Is there a complete gap above band 1 of a hexagonal lattice with plane group p3?

An atom in the infinite continuum has H = −∇² + V with

V = 0.8 [cos x + cos y + cos(x − y)] − 0.5 [cos(2x − y) + cos(x − 2y) + cos(x + y)] + 0.8 [sin(2x − y) − sin(x − 2y) − sin(x + y)] + 0.4 [sin 2x − sin 2y − sin(2x − 2y)].

The coordinates are the phases bᵢ·r of the cell's reciprocal basis, so ∇² = ∂x² + ∂x∂y + ∂y², with energies in units of ħ²b₁²/2m. Reciprocal vectors G = (h, j) have integer entries, and |G|² = h² + hj + j². Bound Δ = min E₂(k) − max E₁(k), over the whole Brillouin zone of the primitive cell.

Bounds are rounded outwards (lower ones down, upper ones up), and squared distances are rounded up. Percentages and bounds on Δ come from the printed numbers, unless marked “before rounding” or “by slope”.

Term by term V ≥ −(0.8×3 + 0.5×3 + 0.8×3 + 0.4×3) = −7.5, and subdividing the cell proves V ≥ v = −3.74. Treated as separate oscillators (uncertified), the wells give Δ ≈ 0.18.

well at (in units of π) | per primitive cell | V | curvatures κ | quanta √(2κ) | lowest level
(2/3, 4/3) | 1 | −3.74 | 4.93, 4.93 | 3.14, 3.14 | −0.60
(0.86, 0.21) | 3 | −1.86 | 1.39, 3.65 | 1.67, 2.70 | 0.33
(4/3, 2/3) | 1 | −1.66 | 0.772, 0.772 | 1.24, 1.24 | −0.42
(0, 0) | 1 | 0.90 | 1.05, 1.05 | 1.45, 1.45 | 2.35

Symmetry and time reversal leave 1/6 of the zone, a triangle with corners Γ = (0, 0), K′ = (2/3, −1/3) and K = (1/3, 1/3), where |k|² ≤ 1/3. Plane waves up to a cutoff give upper bounds. On the rest H(k) ≥ d(G) = (|G| − |k|max)² − 3.74. If every d exceeds −0.4, subtracting Σ V|G⟩⟨G|V/(d + 0.4) over them (Schur) gives a lower matrix, whose levels below −0.4 are lower bounds at every k. Where a coarse search puts the edges, the two matrices give:

G² up to | waves | least d | E₁ at K′ | E₂ at K′
3 | 13 | (√4 − 0.577)² − 3.74 ≈ −1.7 | ≤ −0.799, no lower bound | ≤ −0.442, no lower bound
4 | 19 | (√7 − 0.577)² − 3.74 ≈ 0.5 | [−1.928, −0.969] | [−0.889, −0.518]
13 | 55 | (√16 − 0.577)² − 3.74 ≈ 8.0 | [−1.1177, −1.1138] | [−0.56768, −0.56711]
27 | 97 | (√28 − 0.577)² − 3.74 ≈ 18.5 | [−1.116238, −1.116197] | [−0.567469, −0.567466]

With 97 waves, the symmetry points and corners show that Δ ≤ −0.567 + 1.117 = 0.55:

k | levels for V = 0 | E₁ | E₂
Γ | 0, 1 (×6) | [−1.140, −1.139] | [−0.466, −0.465]
M = (1/2, 0) | 1/4 (×2) | [−1.119, −1.118] | [−0.559, −0.558]
K′ | 1/3 (×3) | [−1.117, −1.116] | [−0.568, −0.567]

In between, use that H(k) − |k|² is affine in k. Cut the domain into six cells and freeze the lowest state of each centre. Its energy is at least E₁ and convex in k, so the corners prove E₁ ≤ −1.082:

corners | top Ritz value there
Γ, (1/3, −1/6), (1/6, 1/6) | −1.115, −1.102, −1.102
(1/6, 1/6), (1/3, −1/6), (1/3, 1/12) | −1.112, −1.100, −1.112
(1/6, 1/6), (1/3, 1/12), K | −1.109, −1.112, −1.082
(1/3, −1/6), (1/2, 0), (1/3, 1/12) | −1.097, −1.100, −1.113
(1/3, −1/6), K′, (1/2, 0) | −1.096, −1.086, −1.091
(1/3, 1/12), (1/2, 0), K | −1.111, −1.103, −1.085

For E₂, cut the domain afresh, and in each cell add to the lower matrix a large multiple of the projector on the centre's lowest state. That has rank one, so the least eigenvalue μ is still at most E₂. For any point c, μ − |k − c|² is concave in k, so its least value at the corners bounds the whole cell. With rounded entries this gives E₂ ≥ −0.590:

corners | μ there | c | squared distance to c | least difference
Γ, (1/3, −1/6), (1/6, 1/6) | −0.467, −0.529, −0.530 | (0.25, 0) | 0.063, 0.021, 0.021 | −0.551
(1/6, 1/6), (1/3, −1/6), (1/3, 1/12) | −0.527, −0.527, −0.551 | (0.33, 0.01) | 0.026, 0.031, 0.006 | −0.558
(1/6, 1/6), (1/3, 1/12), K | −0.531, −0.549, −0.576 | (0.32, 0.27) | 0.051, 0.033, 0.006 | −0.582
(1/3, −1/6), (1/2, 0), (1/3, 1/12) | −0.530, −0.565, −0.548 | (0.45, −0.05) | 0.041, 0.008, 0.016 | −0.573
(1/3, −1/6), K′, (1/2, 0) | −0.534, −0.574, −0.562 | (0.58, −0.19) | 0.056, 0.016, 0.028 | −0.590
(1/3, 1/12), (1/2, 0), K | −0.551, −0.559, −0.573 | (0.4, 0.19) | 0.023, 0.028, 0.016 | −0.589

Conversely, E₁ ≥ −1.116238 at K′ and E₂ ≤ −0.567466 there too, so Δ ≤ 0.548772. The slack is the distance to that, as a share of its size. Now bisect the worst cell repeatedly, each half keeping its parent's bound if that is better. Here the corner values and distances aren't rounded. For comparison, the last column uses only that √(E + 3.74) has slope at most 1 in k, with at least as many cells.

cells | max E₁ ≤ | min E₂ ≥ | Δ ≥ | slack | time | Δ ≥, by slope
1 + 1 | −1.003 | −0.673 | 0.330 | 40% | 14 ms | −1.685
6 + 6 | −1.082 | −0.590 | 0.492 | 10% | 92 ms | −0.623
24 + 24 | −1.1085 | −0.5686 | 0.5399 | 1.6% | 0.4 s | −0.039
100 + 100 | −1.11574 | −0.56747 | 0.54827 | 0.091% | 1.6 s | 0.258
400 + 100 | −1.116197 | −0.567469 | 0.548728 | 0.0080% | 3.0 s | 0.408

So 0.548728 ≤ Δ ≤ 0.548772, and the gap is complete. Before rounding, the cutoff's uncertainty in the two levels behind the upper bound makes up nearly all of this interval. Discarding the cells whose bounds rule them out puts the maximum within 0.11 of K′ and the minimum within 0.006 of K′, up to symmetry. The oscillator estimate is about 0.33 times the gap.

The same proof at other depths gives:

V scaled by | max E₁ | min E₂ | Δ
0.25 | [0.144, 0.146] | [0.181, 0.183] | [0.035, 0.039]
0.5 | [−0.186, −0.185] | [−0.036, −0.035] | [0.149, 0.151]
0.75 | [−0.616, −0.613] | [−0.291, −0.289] | [0.322, 0.327]
1 | [−1.116238, −1.116197] | [−0.567469, −0.567466] | [0.548728, 0.548772]